An SU(N) antiferromagnet on a graph of six sites and ten bonds

Each site has one of N colours A, B, …, and Pᵢⱼ swaps two sites. Enclose the lowest eigenvalue E₀ of
  (a) H = 4P₁₂ + 2P₁₃ + 2P₁₄ + P₂₅ + 4P₂₆ + P₃₄ + 2P₃₅ + 2P₃₆ + 4P₄₅ + 2P₄₆, with N = 3
  (b) H = 3P₁₂ + 2P₁₃ + P₁₄ + 3P₂₅ + 3P₂₆ + P₃₄ + 2P₃₅ + 2P₃₆ + P₄₅ + P₄₆, with N = 3
  (c) H = P₁₂ + P₁₃ + P₁₄ + P₂₅ + P₂₆ + P₃₄ + P₃₅ + P₃₆ + P₄₅ + P₄₆, with N = 3
  (d) H = P₁₂ + 3P₁₃ + 3P₁₄ + 3P₂₅ + P₂₆ + 3P₃₄ + 4P₃₅ + 4P₃₆ + P₄₅ + 3P₄₆, with N = 3

Bounds are rounded outwards (lower ones down, upper ones up). Percentages come from the rounded numbers as printed.

(a) Each swap is ±1, so E₀ ≥ −24. A group of sites is classified by Young diagrams of at most N rows, written by their row lengths. The sum of the swaps of a new site with the group equals the content of the new box, its column minus its row (Jucys and Murphy). Too few colours forbid the lowest contents. The swaps of two new sites with a group add up to their two contents minus their own swap, which must be 1 if their boxes share a row and −1 if they share a column. Split H into the left sides of
  P₁₂ + P₁₃ + P₂₆ + P₃₆ ≥ −2: adding 1 and 6 to {2, 3} gives at least 1 − 2 − 1 from (1, 1), −1 + 0 − 1 from (2)
  (3/2)(P₁₂ + P₁₄ + P₂₆ + P₄₆) ≥ −3: adding 1 and 6 to {2, 4} gives at least 1 − 2 − 1 from (1, 1), −1 + 0 − 1 from (2)
  P₁₂ + P₂₅ + P₂₆ + P₁₃ + P₃₅ + P₃₆ ≥ −3: adding 2 and 3 to {1, 5, 6} gives at least 1 + 2 − 1 from (1, 1, 1), 0 − 2 − 1 from (2, 1), −1 + 0 − 1 from (3)
  (1/2)(P₁₄ + P₃₄ + P₄₅) ≥ −1: site 4's box has content at least 1 − N = −2
  (1/2)(P₃₄ + P₄₅ + P₄₆) ≥ −1: site 4's box has content at least −2
  (1/2)P₁₂ + (1/2)P₂₆ + P₃₅ + 3P₄₅ ≥ −5
The shared terms add up: 1/2 + 1 + 3/2 + 1 = 4 for P₁₂, P₂₆; 1 + 1 = 2 for P₃₅, P₁₃, P₃₆; 3 + 1/2 + 1/2 = 4 for P₄₅; 3/2 + 1/2 = 2 for P₁₄, P₄₆; 1/2 + 1/2 = 1 for P₃₄. So E₀ ≥ −15.

For an upper bound, take the antisymmetric states of colours ABC on sites 1, 2 and 6; ABC on sites 3, 4 and 5. A swap is −1 within a group, and between groups its mean is the chance that the two colours agree. So ⟨H⟩ = 4·(−1) + 2·(1/3) + 2·(1/3) + 1/3 + 4·(−1) − 1 + 2·(−1) + 2·(1/3) + 4·(−1) + 2·(1/3) = −12.

Hence −15 ≤ E₀ ≤ −12, a gap of 15% of the trial energy's depth below the spectrum's mean (at 8). Numerically (uncertified) E₀ ≈ −12.4188, so the lower bound has 86% of the slack.

(b) Each swap is ±1, so E₀ ≥ −19. Split H into the left sides of
  2(P₁₂ + P₂₅ + P₂₆ + P₁₃ + P₃₅ + P₃₆) ≥ −6: adding 2 and 3 to {1, 5, 6} gives at least 1 + 2 − 1 from (1, 1, 1), 0 − 2 − 1 from (2, 1), −1 + 0 − 1 from (3)
  P₁₂ + P₂₅ + P₂₆ + P₁₄ + P₄₅ + P₄₆ ≥ −3: adding 2 and 4 to {1, 5, 6} gives at least 1 + 2 − 1 from (1, 1, 1), 0 − 2 − 1 from (2, 1), −1 + 0 − 1 from (3)
  P₃₄ ≥ −1
Here 2 + 1 = 3 for P₁₂, P₂₅, P₂₆. So E₀ ≥ −10.

For an upper bound, take the antisymmetric states of colours ABC on sites 1, 3 and 4; ABC on sites 2, 5 and 6. So ⟨H⟩ = 3·(1/3) + 2·(−1) − 1 + 3·(−1) + 3·(−1) − 1 + 2·(1/3) + 2·(1/3) + 1/3 + 1/3 = −7.

Hence −10 ≤ E₀ ≤ −7, a gap of 23% of the trial energy's depth below the spectrum's mean (at 19/3). Numerically E₀ ≈ −8.6458, so the upper bound has 55% of the slack.

(c) Each swap is ±1, so E₀ ≥ −10. Split H into the left sides of
  P₁₂ + P₂₅ + P₂₆ + P₁₃ + P₃₅ + P₃₆ ≥ −3: adding 2 and 3 to {1, 5, 6} gives at least 1 + 2 − 1 from (1, 1, 1), 0 − 2 − 1 from (2, 1), −1 + 0 − 1 from (3)
  P₁₄ + P₃₄ + P₄₅ + P₄₆ ≥ −2: site 4's box has content at least −2
So E₀ ≥ −5.

For an upper bound, take the antisymmetric states of colours ABC on sites 1, 2 and 5; ABC on sites 3, 4 and 6. So ⟨H⟩ = −1 + 1/3 + 1/3 − 1 + 1/3 − 1 + 1/3 − 1 + 1/3 − 1 = −10/3 ≤ −3.3333.

Hence −5 ≤ E₀ ≤ −3.3333, a gap of 25% of the trial energy's depth below the spectrum's mean (at 10/3). Numerically E₀ ≈ −4.0000, so the lower bound has 60% of the slack.

(d) Each swap is ±1, so E₀ ≥ −26. Split H into the left sides of
  P₁₂ + P₁₃ + P₂₅ + P₃₅ ≥ −2: adding 1 and 5 to {2, 3} gives at least 1 − 2 − 1 from (1, 1), −1 + 0 − 1 from (2)
  P₁₃ + P₁₄ + P₃₆ + P₄₆ ≥ −2: adding 1 and 6 to {3, 4} gives at least 1 − 2 − 1 from (1, 1), −1 + 0 − 1 from (2)
  P₂₅ + P₂₆ + P₃₅ + P₃₆ ≥ −2: adding 2 and 3 to {5, 6} gives at least 1 − 2 − 1 from (1, 1), −1 + 0 − 1 from (2)
  (1/2)(P₁₃ + P₃₅ + P₃₆ + P₁₄ + P₄₅ + P₄₆) ≥ −3/2: adding 3 and 4 to {1, 5, 6} gives at least 1 + 2 − 1 from (1, 1, 1), 0 − 2 − 1 from (2, 1), −1 + 0 − 1 from (3)
  P₃₄ + P₃₅ + P₃₆ ≥ −2: site 3's box has content at least −2
  (1/2)(P₁₃ + P₃₄ + P₃₅ + P₃₆) ≥ −1: site 3's box has content at least −2
  P₁₄ + P₃₄ + P₄₆ ≥ −2: site 4's box has content at least −2
  (1/2)(P₁₄ + P₃₄ + P₄₅ + P₄₆) ≥ −1: site 4's box has content at least −2
  P₂₅ ≥ −1
Here 1 + 1 + 1 = 3 for P₂₅; 1 + 1 + 1/2 + 1/2 = 3 for P₁₃; 1 + 1 + 1/2 + 1 + 1/2 = 4 for P₃₅, P₃₆; 1 + 1/2 + 1 + 1/2 = 3 for P₁₄, P₄₆, P₃₄; 1/2 + 1/2 = 1 for P₄₅. So E₀ ≥ −29/2 = −14.5.

For an upper bound, take the antisymmetric states of colours ABC on sites 1, 2 and 5; ABC on sites 3, 4 and 6. So ⟨H⟩ = −1 + 3·(1/3) + 3·(1/3) + 3·(−1) + 1/3 + 3·(−1) + 4·(1/3) + 4·(−1) + 1/3 + 3·(−1) = −10.

Hence −14.5 ≤ E₀ ≤ −10, a gap of 24% of the trial energy's depth below the spectrum's mean (at 26/3). Numerically E₀ ≈ −12.0460, so the lower bound has 55% of the slack.